Two spinless fermions in a box with a barrier, in one dimension

Two spinless fermions (ħ = m = 1) move in the continuum between hard walls at x = ±2, in the potential v(x) = 4χ[−1, 0] + 4χ[0, 1], where χ is 1 on its interval and 0 elsewhere. They have the softened dipolar repulsion w(r) = 2/(r² + 0.5625)^(3/2). E is the lowest level, and E′ the second level.

Bounds, including those on w, one-particle levels and Onsager's cost, are rounded outwards (lower ones down, upper ones up). Tabulated gaps come from the printed numbers.

The lowest one-particle levels are:
orbital | free wavenumber | energy to first order in v | certified at least
1 | (1/4)π | 0.308 + 3.273 | 2.450
2 | (1/2)π | 1.234 + 2.000 | 2.536
3 | (3/4)π | 2.776 + 1.576 | 5.177
4 | π | 4.935 + 2.000 | 7.415
Dropping w gives E ≥ 2.450 + 2.536 = 4.986, and w ≥ w(4) ≥ 0.029 raises that to 5.015.

Onsager: w is positive definite, so the two particles with countercharges 0.7 and 0.7 at −1.25 and 1.25 have energy ≥ 0, self-terms included. In place of their repulsion, v gains 0.7w(|x + 1.25|) + 0.7w(|x − 1.25|), at a cost of ½(2 + 0.7² + 0.7²)w(0) + 0.49w(2.5) ≤ 7.119. The new levels give E ≥ 5.049 + 5.366 − 7.119 = 3.296, worse than dropping w.

A preliminary trial state gives E ≤ 5.15. Bazley's inequality w ≥ P[P(w + c)⁻¹P]⁻¹P − c holds for any projection P and shift c > 0. If P keeps the orbital products with energy under the cutoff 5.15 + c, all others stay at or above 5.15, and a finite matrix gives the bound. For the orbitals (1,2) alone, ⟨w⟩ ≈ 1.788 − 1.627 ≈ 0.161 would become 1/0.46503 − 2 ≈ 0.150 at c = 2. The cutoff 7.15 keeps one state and gives 5.136. The final trial state's main configurations in the first eight orbitals have these uncertified weights.
orbitals | energy | in that matrix's lowest state | in the final trial state
(1,2) | 2.450 + 2.536 = 4.986 | 1.0000 | 0.9980
(2,3) | 2.536 + 5.177 = 7.713 | left out | 0.0019
all others | – | under 0.0005 | 0.0001

Rayleigh–Ritz gives upper bounds, and gaps are relative to w's effect, 0.154.
c | cutoff | states | lower | upper | gap | time
2 | 7.15 | 1 | 5.136 | 5.148 | 7.8% | 20 ms
3 | 8.15 | 3 | 5.1387 | 5.1411 | 1.6% | 20 ms
10 | 15.15 | 9 | 5.13963 | 5.14008 | 0.29% | 20 ms
30 | 35.15 | 31 | 5.13964 | 5.14004 | 0.26% | 20 ms
At the fixed cutoff 15.15, c = 0.5 gives 5.13939, c = 5 gives 5.13959, c = 10 gives 5.13963 and c = 11 gives only the omitted states' 15.15 − 11 = 4.15. Altogether 5.13964 ≤ E ≤ 5.14004. Even without w, the enclosures of the orbital energies would leave a gap of 0.00040.

The same method encloses the other states.
state | bound without w | main orbitals and weight | lower | upper | minus E
second level | 7.627 | (1,3), 96% | 8.34662 | 8.34685 | [3.20658, 3.20721]
third level | 7.713 | (2,3), 96% | 8.47700 | 8.47727 | [3.33696, 3.33763]

Other repulsions give:
w | E | E′ − E
0.2/(r² + 0.5625)^(3/2) | [5.00250, 5.00291] | [2.70928, 2.70990]
0.5/(r² + 0.5625)^(3/2) | [5.02615, 5.02656] | [2.80624, 2.80686]
1/(r² + 0.5625)^(3/2) | [5.06477, 5.06518] | [2.95397, 2.95460]
3/(r² + 0.5625)^(3/2) | [5.21204, 5.21244] | [3.41577, 3.41639]